A Coulomb centre in an anisotropic trap

(a) A particle in three dimensions has H = p₁² + p₂² + (1/4)p₃² − 2/r + x²/16 + 4y², with ħ = 1 and momenta p₁, p₂, p₃ along x, y, z. Enclose its lowest energy E₀.
(b) As in (a), with H = p₁² + p₂² + (4/9)p₃² − 2/r + x²/16 + 4y².

Bounds are rounded outwards (lower ones down, upper ones up). Gaps and percentages come from the rounded numbers as printed.

(a) Split the coefficient of pᵢ² as sᵢ² + tᵢ². Expanding Σ‖(sᵢ∂ᵢ + κxᵢ/r)ψ‖² ≥ 0 gives Σsᵢ²pᵢ² ≥ (κ/r)Σsᵢ(1 − xᵢ²/r²) − κ², and the last sum is at least that of the two smallest sᵢ, so κ can be set to cancel the Coulomb term. The rest of each kinetic term goes to the trap, as t²p² + w²x² ≥ tw.

All of the kinetic energy: s = (1, 1, 1/2) needs κ = 2/(1/2 + 1) = 4/3, so E₀ ≥ −16/9 > −1.78.

One share for all axes: s = (12/13, 12/13, 6/13) leaves t = (5/13, 5/13, 5/26), and needs κ = 2/(6/13 + 12/13) = 13/9, so E₀ ≥ −169/81 + 5/52 + 10/13 = −5143/4212 > −1.23.

A share for each axis: s = (4/5, 4/5, 1/2) leaves t = (3/5, 3/5, 0), and needs κ = 2/(1/2 + 4/5) = 20/13, so E₀ ≥ −400/169 + 3/20 + 6/5 = −3437/3380 > −1.02.

A radial state sees the averages over the axes, (3/4)(−∇² + V) with V = 65r²/36 − 8/(3r); call the bracket's lowest level ε. Take ψ = (1 + 3r)φ with φ = e^(−3r), so that ψ′/φ = −9r. Averaging over the normalized φ², ⟨rⁿ⁺¹⟩/⟨rⁿ⟩ = (n + 3)/6, so ⟨1/r⟩ = 3, ⟨r⟩ = 1/2, ⟨r²⟩ = 1/3, ⟨r³⟩ = 5/18 and ⟨r⁴⟩ = 5/18. Then
  norm = ⟨9r² + 6r + 1⟩ = 3 + 3 + 1 = 7
  kinetic = ⟨81r²⟩ = 27
  potential = ⟨65r⁴/4 + 65r³/6 + 65r²/36 − 24r − 16 − 8/(3r)⟩ = 325/72 + 325/108 + 65/108 − 12 − 16 − 8 = −223/8
and ε ≤ (27 − 223/8)/7 = −1/8 < −0.12. Hence, from the unrounded value, E₀ ≤ (3/4)ε ≤ −3/32 < −0.09.

So −1.02 ≤ E₀ ≤ −0.09, a gap of 34% of the kinetic energy (2.72). Numerically (uncertified) E₀ ≈ −0.386. On the same scale the lower bounds −1.78, −1.23 and −1.02 miss it by 51%, 31% and 23%, and the upper by 11%.

(b) All of the kinetic energy: s = (1, 1, 2/3) needs κ = 2/(2/3 + 1) = 6/5, so E₀ ≥ −36/25 = −1.44.

One share for all axes: s = (12/13, 12/13, 8/13) leaves t = (5/13, 5/13, 10/39), and needs κ = 2/(8/13 + 12/13) = 13/10, so E₀ ≥ −169/100 + 5/52 + 10/13 = −268/325 > −0.83.

A share for each axis: s = (4/5, 4/5, 2/3) leaves t = (3/5, 3/5, 0), and needs κ = 2/(2/3 + 4/5) = 15/11, so E₀ ≥ −225/121 + 3/20 + 6/5 = −1233/2420 > −0.51.

A radial state sees the averages over the axes, (22/27)(−∇² + V) with V = 585r²/352 − 27/(11r); call the bracket's lowest level ε. Take ψ = (1 + 11r/4)φ with φ = e^(−11r/4), so that ψ′/φ = −121r/16. Averaging over the normalized φ², ⟨rⁿ⁺¹⟩/⟨rⁿ⟩ = 2(n + 3)/11, so ⟨1/r⟩ = 11/4, ⟨r⟩ = 6/11, ⟨r²⟩ = 48/121, ⟨r³⟩ = 480/1331 and ⟨r⁴⟩ = 5760/14641. Then
  norm = ⟨121r²/16 + 11r/2 + 1⟩ = 3 + 3 + 1 = 7
  kinetic = ⟨14641r²/256⟩ = 363/16
  potential = ⟨6435r⁴/512 + 585r³/64 + 585r²/352 − 297r/16 − 27/2 − 27/(11r)⟩ = 26325/5324 + 8775/2662 + 1755/2662 − 81/8 − 27/2 − 27/4 = −228663/10648
and ε ≤ (363/16 − 228663/10648)/7 < 0.18. Hence, from the unrounded value, E₀ ≤ (22/27)ε ≤ 8609/60984 < 0.15.

So −0.51 ≤ E₀ ≤ 0.15, a gap of 26% of the kinetic energy (2.53). Numerically (uncertified) E₀ ≈ −0.083. On the same scale the lower bounds −1.44, −0.83 and −0.51 miss it by 54%, 30% and 17%, and the upper by 9.2%.